A sum of squares for the Ising model in a tilted field on a star with five arms

Each site has a spin ½ with Pauli matrices X, Y, Z, and a string is a product of these. Enclose the lowest eigenvalue E₀ of
  (a) H = Z₁Z₂ + Z₁Z₃ + Z₁Z₄ + Z₁Z₅ + Z₁Z₆ − 4X₁ − 4X₂ − 4X₃ − 4X₄ − 4X₅ − 4X₆ − Z₁ − Z₂ − Z₃ − Z₄ − Z₅ − Z₆
  (b) H = Z₁Z₂ + Z₁Z₃ + Z₁Z₄ + Z₁Z₅ + Z₁Z₆ − X₁ − X₂ − X₃ − X₄ − X₅ − X₆ − 2Z₁ − Z₂ − Z₃ − Z₄ − Z₅ − Z₆

Bounds are rounded outwards (lower ones down, upper ones up). Unless stated otherwise, percentages come from the rounded numbers as printed.

(a) Giving each term its own lowest eigenvalue, E₀ ≥ −35. The aim is to write the energy as a constant plus squares A†A, whose means cannot be negative. H is unchanged by the site permutations (2 3 4 5 6) and (2 3). Average the ground state over the group that these generate, and write ≃ between operators that then have equal means. Then H ≃ 5Z₁Z₂ − 4X₁ − 20X₂ − Z₁ − 5Z₂. In A†A, two strings with real coefficients leave a cross term only if they commute, and a relative factor i reverses that. Take
  A₁ = 1 + 3Z₁ − 3iY₁
    A₁†A₁ = 19 + 6Z₁ − 18X₁
  A₂ = 4 + Z₁Z₂ − 4X₂ − Z₂
    A₂² = 34 + 8Z₁Z₂ − 32X₂ − 8Z₂ − 2Z₁
Let W = A₁†A₁ + 15A₂², and compare it with the energy term by term:
operator | coefficient in W | in 24H
Z₁Z₂ | 15·8 = 120 | 120
X₁ | −18 | −96
X₂ | 15·(−32) = −480 | −480
Z₁ | 6 + 15·(−2) = −24 | −24
Z₂ | 15·(−8) = −120 | −120
1 | 19 + 15·34 = 529 | 0
So 24H ≃ W − 529 − 78X₁. As ⟨W⟩ ≥ 0 and no string's mean exceeds 1 in size, E₀ ≥ (−529 − 78)/24 = −607/24 ≥ −25.2917.

For an upper bound, take these blocks side by side (unnormalized, with Z = 1 on ↑):
  5|↑↑⟩ + 4|↑↓⟩ + 6|↓↑⟩ + 4|↓↓⟩ on sites 1 and 4, with ⟨X₁⟩ = 92/93, ⟨Z₁⟩ = ⟨Z₁Z₄⟩ = −11/93, ⟨X₄⟩ = 88/93, ⟨Z₄⟩ = 29/93
  4|↑⟩ + 3|↓⟩ on site 2, with ⟨X₂⟩ = 24/25, ⟨Z₂⟩ = 7/25
  4|↑⟩ + 3|↓⟩ on site 3, with ⟨X₃⟩ = 24/25, ⟨Z₃⟩ = 7/25
  4|↑⟩ + 3|↓⟩ on site 5, with ⟨X₅⟩ = 24/25, ⟨Z₅⟩ = 7/25
  4|↑⟩ + 3|↓⟩ on site 6, with ⟨X₆⟩ = 24/25, ⟨Z₆⟩ = 7/25
A term's mean is the product of its parts' means in the blocks. This gives ⟨H⟩ = (−11/93)·(7/25) + (−11/93)·(7/25) − 11/93 + (−11/93)·(7/25) + (−11/93)·(7/25) − 4·(92/93) − 4·(24/25) − 4·(24/25) − 4·(88/93) − 4·(24/25) − 4·(24/25) + 11/93 − 7/25 − 7/25 − 29/93 − 7/25 − 7/25 ≤ −24.6662.

Hence −25.2917 ≤ E₀ ≤ −24.6662, a gap of 2.5% of the trial energy's depth below the spectrum's mean (at 0). Numerically (uncertified) E₀ ≈ −24.9135, so the lower bound has 60% of the slack. Of the unrounded lower bound's slack in the ground state, in shares rounded to add up, the squares in turn hold 15%, 53%, and the leftover terms 32%.

(b) Term by term, E₀ ≥ −18. Average as before. Then H ≃ 5Z₁Z₂ − X₁ − 5X₂ − 2Z₁ − 5Z₂. Take
  A₁ = 2 + 5Z₁Z₅ − 3Z₁ − 3iZ₁Y₅
    A₁†A₁ = 47 + 20Z₁Z₅ − 12Z₁ − 30Z₅ − 30X₅ ≃ 47 + 20Z₁Z₂ − 12Z₁ − 30Z₂ − 30X₂
  A₂ = 3 + 3Z₁Z₄ − 3X₁ + iY₁Z₂ + Z₃Z₄
    A₂†A₂ = 29 + 18Z₁Z₄ − 18X₁ + 6Z₃Z₄ + 6X₁Z₂Z₄ + 6Z₁Z₃ + 6Z₁Z₂ − 6X₁Z₃Z₄ ≃ 29 + 30Z₁Z₂ − 18X₁ + 6Z₂Z₃
Let W = 3A₁†A₁ + A₂†A₂:
operator | in W | in 18H
Z₁Z₂ | 3·20 + 30 = 90 | 90
X₁ | −18 | −18
X₂ | 3·(−30) = −90 | −90
Z₁ | 3·(−12) = −36 | −36
Z₂ | 3·(−30) = −90 | −90
Z₂Z₃ | 6 | 0
1 | 3·47 + 29 = 170 | 0
So 18H ≃ W − 170 − 6Z₂Z₃. Thus E₀ ≥ (−170 − 6)/18 = −88/9 ≥ −9.7778.

For an upper bound, take these blocks side by side:
  |↑⟩ + 5|↓⟩ on site 1, with ⟨X₁⟩ = 5/13, ⟨Z₁⟩ = −12/13
  4|↑⟩ + |↓⟩ on site 2, with ⟨X₂⟩ = 8/17, ⟨Z₂⟩ = 15/17
  4|↑⟩ + |↓⟩ on site 3, with ⟨X₃⟩ = 8/17, ⟨Z₃⟩ = 15/17
  4|↑⟩ + |↓⟩ on site 4, with ⟨X₄⟩ = 8/17, ⟨Z₄⟩ = 15/17
  4|↑⟩ + |↓⟩ on site 5, with ⟨X₅⟩ = 8/17, ⟨Z₅⟩ = 15/17
  4|↑⟩ + |↓⟩ on site 6, with ⟨X₆⟩ = 8/17, ⟨Z₆⟩ = 15/17
This gives ⟨H⟩ = (−12/13)·(15/17) + (−12/13)·(15/17) + (−12/13)·(15/17) + (−12/13)·(15/17) + (−12/13)·(15/17) − 5/13 − 8/17 − 8/17 − 8/17 − 8/17 − 8/17 − 2·(−12/13) − 15/17 − 15/17 − 15/17 − 15/17 − 15/17 = −2072/221 ≤ −9.3755.

Hence −9.7778 ≤ E₀ ≤ −9.3755, a gap of 4.3% of the trial energy's depth below the spectrum's mean (at 0). Numerically E₀ ≈ −9.4111, so the lower bound has 91% of the slack. The squares hold 50%, 29%, and the leftover terms 21%.